Do the charges −1, −1 and 1 bind at masses 1, 1 and 1/4?

In the 3D continuum (ħ = 1), three particles with masses 1, 1 and 1/4 and charges −1, −1 and 1 have
H = p₁²/2 + p₂²/2 + 2p₃² + 1/r₁₂ − 1/r₁₃ − 1/r₂₃.
E is the bottom of the spectrum at zero total momentum, with no exchange symmetry imposed.

Final and intermediate bounds are rounded outwards (lower ones down, upper ones up), with their coefficients rounded in the safe direction and the limit on ε down. Percentages come from the printed numbers.

1. The threshold. The atom 13 has reduced mass 0.2 and energy −0.1, so binding means E < −0.1.

2. One exponential. Any state's mean energy bounds E from above. Put r₁₂ = x + y, r₁₃ = x + z, r₂₃ = y + z, with volume r₁₂r₁₃r₂₃ dx dy dz. For the weight exp(−αx − βy − γz), let Π = αβγ. In units of 1/Π³, the overlap (the integral of 1) is 2(α + β + γ)(αβ + αγ + βγ) − 4Π, and the integral of 1/r₁₂ is 2α²β² + (α + β + γ)Π. By parts, ψ = e^(−F) has ⟨p²⟩ = ⟨∇²F⟩/2. Between two exponentials with exponents a, b and a′, b′ at a particle, its p² gives (a + b)(a′ + b′) − (ab′ + a′b)(1 − cos θ), with θ the angle there, and the integral of 1 − cos θ₁ is 4α²(β + γ). Take ψ = exp(−r₁₂/2 − 13r₂₃/2).
ψ² has (α, β, γ) = (1, 14, 13), Π = 182 and overlap 2·28·209 − 4·182 = 10976. 1/r₁₂ gives 2·14² + 5096 = 5488, 1/r₁₃ gives 2·13² + 5096 = 5434 and 1/r₂₃ gives 2·182² + 5096 = 71344.
Then p₁² gives (1/2)·5488 = 2744, p₂² gives (1/2)·5488 + (13/2)·71344 = 466480 and p₃² gives (13/2)·71344 = 463736. The kinetic energy is (1/2)·2744 + (1/2)·466480 + 2·463736 = 1162084 and the net attraction is −5488 + 5434 + 71344 = 71290.
Multiplying the exponents by λ gives ⟨H⟩ ≤ 105.88λ² − 6.4950λ. At λ ≈ 0.03067, E ≤ −6.4950²/(4·105.88) ≤ −0.09960. That is 0.40% above −0.1.

3. Two exponentials. Take ψ = φ + χ, with φ = exp(−r₁₂ − 11r₁₃ − 2r₂₃) and χ = exp(−r₁₂ − 2r₁₃ − 11r₂₃).
φ² has (α, β, γ) = (24, 6, 26), Π = 3744 and overlap 2·56·924 − 4·3744 = 88512. 1/r₁₂ gives 2·144² + 209664 = 251136, 1/r₁₃ gives 2·624² + 209664 = 988416 and 1/r₂₃ gives 2·156² + 209664 = 258336.
Then p₁² gives 251136 + 11·988416 = 11123712, p₂² gives 251136 + 2·258336 = 767808 and p₃² gives 11·988416 + 2·258336 = 11389248. The kinetic energy is (1/2)·11123712 + (1/2)·767808 + 2·11389248 = 28724256 and the net attraction is −251136 + 988416 + 258336 = 995616.
φχ has (α, β, γ) = (15, 15, 26), Π = 5850 and overlap 2·56·1005 − 4·5850 = 89160. 1/r₁₂ gives 2·225² + 327600 = 428850, 1/r₁₃ gives 2·390² + 327600 = 631800 and 1/r₂₃ gives 2·390² + 327600 = 631800. The three 1 − cos θ give 36900, 36900 and 81120.
Then p₁² gives 36·89160 − 13·36900 = 2730060, p₂² gives 36·89160 − 13·36900 = 2730060 and p₃² gives 169·89160 − 125·81120 = 4928040. The kinetic energy is (1/2)·2730060 + (1/2)·2730060 + 2·4928040 = 12586140 and the net attraction is −428850 + 631800 + 631800 = 834750.
χ² mirrors φ², so φχ counts with the relative weight (16/25)³ = 0.262144. The sums are about 111884.8 for the norm, 32023640 for the kinetic energy and 1214441 for the attraction.
Multiplying the exponents by λ gives ⟨H⟩ ≤ 286.220λ² − 10.8543λ. At λ ≈ 0.01896, E ≤ −10.8543²/(4·286.220) ≤ −0.10290.

Result: E ≤ −0.10290. The system is bound by at least 0.10290 − 0.1 = 0.0029, or about 2.9% of the atom's binding energy, which step 2's state missed. A large basis gives −0.10751 (uncertified), so the proof finds about 39% of the binding.
Step 3's state has ⟨1/r₁₂⟩ ≤ 0.0617, ⟨1/r₁₃⟩ ≈ 0.134 and ⟨1/r₂₃⟩ ≈ 0.134. So it stays below −0.1 while the coefficient of 1/r₁₂ is under 1 + 0.0029/0.0617 ≥ 1.047. Its symmetry also makes ⟨H⟩ the same for the inverse masses 1 ± ε, whose threshold is −(1/2)/(5 − ε). Since 5 − (1/2)/0.10290 > 0.14, those bind for all ε ≤ 0.14.